A particle in a floor plan of 16 rectangles

· A B · ·
· C D E ·
F G H I J
K L M N ·
· · O P ·

The columns are 1, 2, 1, 1 and 1 wide, and the rows, from the top, 1, 1, 1, 1 and 4 high. Bound the lowest eigenvalue λ of the continuum −∇² in the lettered region, with ψ = 0 on its walls. How much does λ rise when one rectangle is removed?

Bounds, including those on each rise, are rounded outwards (lower ones down, upper ones up). Gaps and rises come from the printed bounds.

Enlarging the region lowers λ, so the enclosing 6×8 box gives λ ≥ π²(1/36 + 1/64) ≥ 0.4283. Rounding it into a disc of the same area 26 also lowers it (Faber–Krahn), so λ ≥ 2.4048²π/26 ≥ 0.6987. Along a wall-to-wall chord of length ℓ, the kinetic energy is at least π²/ℓ² per unit probability. Summed over the axis-parallel chords through a point, 1/ℓ² is 1/64 + 1/36 = 25/576 in H; 1/49 + 1/36 = 85/1764 in I; 1/64 + 1/25 = 89/1600 in M; 1/49 + 1/25 = 74/1225 in N; 1/64 + 1/16 = 5/64 in D; 1/49 + 1/16 = 65/784 in E; and no less in A, B, C, F, G, J, K, L, O and P. So λ ≥ 25π²/576 ≥ 0.4283.

The inscribed 3×4 rectangle ABCDGHLM gives λ ≤ 25π²/144 ≤ 1.714. A better trial state mixes the normalized ground states of four rectangles, each extended by zero: u₁ on ABCDGHLM (3×4, level 1.714), u₂ on CDEGHILMN (4×3, level 1.714), u₃ on DEHIMNOP (2×7, level 2.669) and u₄ on FGHIKLMN (5×2, level 2.863). Where they overlap, (∫uᵢuⱼ, ∫∇uᵢ·∇uⱼ) is (0.794, 0.980) for u₁u₂; (0.0760, −0.272) for u₁u₃; (0.543, 0.550) for u₁u₄; (0.298, 0.245) for u₂u₃; (0.753, 1.13) for u₂u₄; (0.237, 0.142) for u₃u₄. These are rounded to the safe side, and ψ = 10u₁ + 7u₂ + 4u₃ + 2u₄ has ∫ψ² ≥ 349.524 and ∫|∇ψ|² ≤ 494.614, so λ ≤ 1.416.

Hersch's method gives each shared edge its own number p, and adds p∫ψ² over that edge to the energy on one side and −p∫ψ² on the other, which changes nothing in total. Each rectangle then separates into intervals with these Robin coefficients at their ends (∞ at walls), and λ is at least the lowest rectangle's level. The table gives each interval's two coefficients and its ground state, with rounded constants and coordinates measured within the rectangle, and adds up the exact levels, each rounded down.

rectangle | x ends: ground state | y ends: ground state | level ≥
A | (∞, 0.17): sin(0.881x) | (−0.88, ∞): sin(0.593(1−y)) | 0.775 + 0.351 = 1.126
B | (−0.17, ∞): sin(1.45(1−x)) | (−1.31, ∞): sinh(0.995(1−y)) | 2.115 − 0.990 = 1.125
C | (∞, 0.17): sin(0.881x) | (−0.24, 0.88): cos(0.593y + 0.38) | 0.775 + 0.351 = 1.126
D | (−0.17, 1.06): cos(0.737x + 0.23) | (−0.22, 1.31): sin(0.763(1−y) + 0.53) | 0.542 + 0.581 = 1.123
E | (−1.06, ∞): sinh(0.427(1−x)) | (−0.52, ∞): sin(1.14(1−y)) | −0.183 + 1.309 = 1.126
F | (∞, −1.73): sinh(1.59x) | (0.69, ∞): sin(1.92(1−y)) | −2.537 + 3.672 = 1.135
G | (1.73, 0): cos(0.615(2−x)) | (0.58, 0.24): cos(0.863y − 0.59) | 0.377 + 0.744 = 1.121
H | (0, 0.66): cos(0.733x) | (0.41, 0.22): cos(0.769y − 0.49) | 0.537 + 0.590 = 1.127
I | (−0.66, 2.97): sin(0.443(1−x) + 0.15) | (0.51, 0.52): cos(0.973y − 0.48) | 0.196 + 0.947 = 1.143
J | (−2.97, ∞): sinh(2.95(1−x)) | (∞, ∞): sin(πy) | −8.726 + 9.869 = 1.143
K | (∞, −0.91): sin(0.515x) | (∞, −0.69): sin(0.935y) | 0.265 + 0.874 = 1.139
L | (0.91, −0.34): sinh(0.133x + 0.15) | (∞, −0.58): sin(1.08y) | −0.018 + 1.159 = 1.141
M | (0.34, 0.54): cos(0.901x − 0.36) | (1.4, −0.41): sin(0.558y + 0.38) | 0.811 + 0.311 = 1.122
N | (−0.54, ∞): sin(1.12(1−x)) | (0.78, −0.51): sinh(0.343y + 0.47) | 1.259 − 0.118 = 1.141
O | (∞, 0.34): sin(1.76x) | (∞, −1.4): sinh(1.40y) | 3.102 − 1.960 = 1.142
P | (−0.34, ∞): sin(1.32(1−x)) | (∞, −0.78): sinh(0.777y) | 1.738 − 0.604 = 1.134

Hence λ ≥ 1.121, set by G. Subdividing tightens this. Each row below uses the optimal p on its grid for the lower bound, and Rayleigh–Ritz with piecewise biquadratic functions for the upper one. Graded parts grow as 1:3:5:… from both ends.

parts per side | numbers p | functions | lower | upper | gap/upper | time
1 | 22 | 45 | 1.128 | 1.218 | 7.4% | 8 ms
2 equal | 108 | 217 | 1.156 | 1.205 | 4.1% | 30 ms
4 equal | 472 | 945 | 1.177 | 1.200 | 1.9% | 60 ms
8 equal | 1968 | 3937 | 1.187 | 1.199 | 1.0% | 0.2 s
8 graded | 1968 | 3937 | 1.1921 | 1.1972 | 0.43% | 0.3 s
16 graded | 8032 | 16065 | 1.1955 | 1.1970 | 0.13% | 1.0 s

The certificate's 1.121 closes 85% of the gap between Faber–Krahn's 0.6987 and the upper bound 1.1970.

Removing a rectangle can only raise λ. The same method encloses the new level, here for seven of the rectangles, favouring the well-occupied ones, beside the (uncertified) probability that each held before. Rises are measured from [1.1955, 1.1970].

removed | probability | lower | upper | rise
A | 3.2% | 1.415 | 1.419 | 18% to 19%
C | 18% | 1.975 | 1.982 | 64% to 66%
D | 10% | 1.940 | 1.949 | 62% to 64%
E | 1.6% | 1.401 | 1.405 | 17% to 18%
G | 25% | 2.419 | 2.427 | 102% to 104%
H | 17% | 2.242 | 2.251 | 87% to 89%
M | 7.2% | 1.638 | 1.643 | 36% to 38%